Flux 0 or π in the spinless t–V model on the two-leg ladder

Spinless fermions move on an infinite one-dimensional lattice with sites A and B in each cell. Each cell's bonds, with the far end's cell offset in brackets, are of two types:
  α (legs): A–A(1), B–B(1), with t = 1
  β (rungs): A–B, with t = 2
Each site has three bonds.

  H = Σ_bonds [−t T_ij + V n_i n_j],

with T_ij = c†_i c_j + h.c. and n_i = c†_i c_i. Here V = 2. In a second model t has the opposite sign on B–B(1) and A–B, in every cell. Which has the lower ground-state energy per site e, at n = 1/6, 1/4, 1/2, 2/3 and 3/4 fermions per site?

Bounds are rounded outwards (lower ones down, upper ones up). Gaps come from the printed numbers.

Only the product of signs around a ring matters. The mean diagonal element of the k-th power of the matrix −t_ij sums closed walks of k steps. For k = 2 to 6 it is 6, 0, 70, 0 and 924 in the first model, and 6, 0, 38, 0 and 252 in the second, so rings of four sites tell them apart.

Lower bounds come from Anderson's argument. In a symmetry-averaged state equivalent terms have equal means, so one cell of H − μ Σ n_i has the same mean as any cluster operator h with the same total coefficient for each type of term. That mean is at least the lowest level of h over all particle numbers. All sites are equivalent. In the second model the symmetries may change signs of c, so within a type a hopping on a reversed bond counts with a minus sign. The coefficients are optimized on the sites A0 B0 A1 B1 A2 B2, and then on A0 B0 A1 B1 A2 B2 A3 B3 A4 B4 A5 B5 A6, in 4 s a point. Sites are named by position, so B1 is site B of cell 1. Upper bounds are from matrix-product states of bond dimension up to 56. The gap between the two is given relative to the energy that the upper bound gains over uncorrelated sites, filled at random.

For the first model at n = 1/2, with sites numbered from 1 as listed, the coefficients on six sites, at μ = 2.39, round to
  h = −2(T_13 + T_24 + T_35 + T_46)/4 − 0.86(T_12 + T_56)/2 − 1.14 T_34 + 4(n_1 n_3 + n_2 n_4 + n_3 n_5 + n_4 n_6)/4 − 0.53(n_1 n_2 + n_5 n_6)/2 + 2.53 n_3 n_4 − 0.65(n_1 + n_2 + n_5 + n_6)/4 − 4.13(n_3 + n_4)/2.
With 0, 1, 2, … fermions the lowest levels are about 0.00, −3.38, −3.582, −3.581, −3.17, −2.56, 1.22. The proved minimum gives e ≥ [−3.5819 + 2.39]/2 ≥ −0.5960. A separate certificate, not shown, has less rounded coefficients, and its own minimum over all particle numbers gives −0.5956.

For the second, the coefficients on six sites, at μ = 3, round to
  h = −(T_13 + T_35)/2 + (T_24 + T_46)/2 + 0.174(T_12 + T_56)/2 + 1.826 T_34 + 2(n_1 n_3 + n_3 n_5)/2 + 2(n_2 n_4 + n_4 n_6)/2 − 0.631(n_1 n_2 + n_5 n_6)/2 + 2.631 n_3 n_4 − 0.684(n_1 + n_5)/2 − 0.684(n_2 + n_6)/2 − 2.316 n_3 − 2.316 n_4.
The levels are about 0.00, −4.27, −4.572, −4.571, −4.571, −4.27, 0.00. The proved minimum gives e ≥ [−4.5717 + 3]/2 ≥ −0.7859. A separate certificate with less rounded coefficients gives −0.7857.

The table's other lower bounds, including all those on 13 sites, come from separate certificates that are not shown. Unless stated otherwise, what follows uses the better lower bound in each row.
n | model | lower bound, 6 sites | lower bound, 13 sites | upper bound | uncorrelated sites | gap
1/6 | first | −0.6667 | −0.6082 | −0.5955 | 0.0833 | 1.9%
1/6 | second | −0.4715 | −0.4448 | −0.4352 | 0.0833 | 1.9%
1/4 | first | −0.8028 | −0.7723 | −0.7562 | 0.1875 | 1.7%
1/4 | second | −0.6398 | −0.6110 | −0.5973 | 0.1875 | 1.7%
1/2 | first | −0.5956 | −0.5775 | −0.5733 | 0.7500 | 0.32%
1/2 | second | −0.7857 | −0.7621 | −0.7611 | 0.7500 | 0.066%
2/3 | first | 0.1458 | 0.2037 | 0.2183 | 1.3333 | 1.3%
2/3 | second | 0.2049 | 0.2745 | 0.2959 | 1.3333 | 2.1%
3/4 | first | 0.6972 | 0.7277 | 0.7438 | 1.6875 | 1.7%
3/4 | second | 0.8602 | 0.8890 | 0.9027 | 1.6875 | 1.7%

The second energy minus the first lies, at
  n = 1/6: between −0.4448 + 0.5955 = 0.1507 and −0.4352 + 0.6082 = 0.173, so the first model is lower.
  n = 1/4: between −0.6110 + 0.7562 = 0.1452 and −0.5973 + 0.7723 = 0.175, so the first model is lower.
  n = 1/2: between −0.7621 + 0.5733 = −0.1888 and −0.7611 + 0.5775 = −0.1836, so the second model is lower.
  n = 2/3: between 0.2745 − 0.2183 = 0.0562 and 0.2959 − 0.2037 = 0.0922, so the first model is lower.
  n = 3/4: between 0.8890 − 0.7438 = 0.1452 and 0.9027 − 0.7277 = 0.175, so the first model is lower.
The 6-site bounds already decide n = 1/6, 1/4, 1/2 and 3/4. By continuity the two energies cross between n = 1/4 and 1/2, and between n = 1/2 and 2/3.